Random pinning in a harmonic Shastry–Sutherland lattice: the zero-point energy

Atoms of mass 1 on the infinite Shastry–Sutherland lattice (a square lattice with orthogonal diagonals in every second square) have one displacement x each. A site has 4 square bonds and 1 diagonal bond. A bond costs ½K(x_i − x_j)², with K = 1 (square) and 1 (diagonal), and each site has a tether x². Independently, with probability 1/4, each tether has its stiffness multiplied by 16.
Bound the quantum ground-state energy per atom, e, with ħ = 1.

Bounds and ranges, including those in percent, are rounded outwards (lower ends down, upper ends up). Gaps and other percentages come from the printed bounds.

Let ξ = 1 or 16 be the factor on a tether's stiffness, so that ξ_k = ⟨ξᵏ⟩ = 19/4, 259/4, 4099/4, 65539/4. With D the force-constant matrix in mass-weighted coordinates, e = ½ tr √D per atom. This is 1.302762 to 1.302763 if every ξ = 1, and 3.039966 to 3.039967 if every ξ = 16. It is jointly concave in the ξ's and, as a trace norm, jointly convex in their square roots. By Jensen's inequality, the uniform crystal with ξ = 19/4 gives e ≤ 1.898, and that with ξ = 49/16 = ⟨√ξ⟩² gives e ≥ 1.658. Raising one ξ lowers D^(−1/2), and with it the slope of e in any other, so e is also concave in the probability. Two pure domains thus give e ≥ 3/4 × 1.302762 + 1/4 × 3.039966 ≥ 1.737.

At most μ₀ = 1 mode per atom can have ω > 0. The moments μ_k = tr Dᵏ per atom are sums over closed walks on the atoms. Staying has the weight (5 + 2ξ)/m, and stepping along a bond −K/m. Using one tether j times brings a factor ξ_j:
μ₁ = 5 + 2ξ₁ = 29/2
μ₂ = 30 + 20ξ₁ + 4ξ₂ = 384
μ₃ = 194 + 180ξ₁ + 60ξ₂ + 8ξ₃ = 13132
μ₄ = 1308 + 1552ξ₁ + 680ξ₂ + 40ξ₁² + 160ξ₃ + 16ξ₄ = 959457/2

Now 2e sums ω over the modes, and μ_k sums ω²ᵏ. By Hölder's inequality, e ≤ ½√(μ₀μ₁) ≤ 1.9040 and e ≥ ½√(μ₁³/μ₂) ≥ 1.4088. Polynomials that are nonnegative for ω ≥ 0 and have no odd power beyond ω, summed over the modes, do better:
(ω − 3)²(ω − 6)²(ω² + 18ω + 99) = ω⁶ − 108ω⁴ + 6075ω² − 26244ω + 32076 ≥ 0, so 52488e ≤ 32076μ₀ + 6075μ₁ − 108μ₂ + μ₃, or e ≤ 1.7495.
ω(ω − 3)²(ω − 6)²(11ω³ + 198ω² + 1251ω + 2916) = 11ω⁸ − 1026ω⁶ + 33291ω⁴ − 539460ω² + 944784ω ≥ 0, so 1889568e ≥ 539460μ₁ − 33291μ₂ + 1026μ₃ − 11μ₄, or e ≥ 1.7119.

Such polynomials with n double roots need the moments up to μ_2n, and the best roots are Gauss nodes. The moments are exact, from an expansion in the fluctuations of ξ with the listed number of terms.
n | μ_2n/μ_(2n−1) | terms | e ≥ | e ≤ | gap/upper bound | seconds from n − 1 to n
2 | 36.5 | 28 | 1.7205 | 1.7452 | 1.4% | 0.003
3 | 37.2 | 96 | 1.7302 | 1.7408 | 0.61% | 0.004
4 | 37.3 | 315 | 1.73867 | 1.73985 | 0.068% | 0.005
5 | 37.4 | 997 | 1.73921 | 1.73973 | 0.030% | 0.009
6 | 37.4 | 3085 | 1.739632 | 1.739707 | 0.0043% | 0.02
8 | 37.6 | 28198 | 1.739695 | 1.739702 | 0.00040% | 0.2
In all, 1.739695 ≤ e ≤ 1.739702.

The random mixture lies 0.151% to 0.152% above two pure domains. At other probabilities, with n = 11:
probability | μ₁ | μ₂ | e ≥ | e ≤ | excess over domains
0.1 | 10 | 186 | 1.477789 | 1.477790 | 0.088% to 0.089%
0.5 | 22 | 714 | 2.174715 | 2.174716 | 0.154% to 0.155%
0.75 | 29.5 | 1044 | 2.608071 | 2.608072 | 0.092% to 0.093%
0.9 | 34 | 1242 | 2.867373 | 2.867374 | 0.039% to 0.040%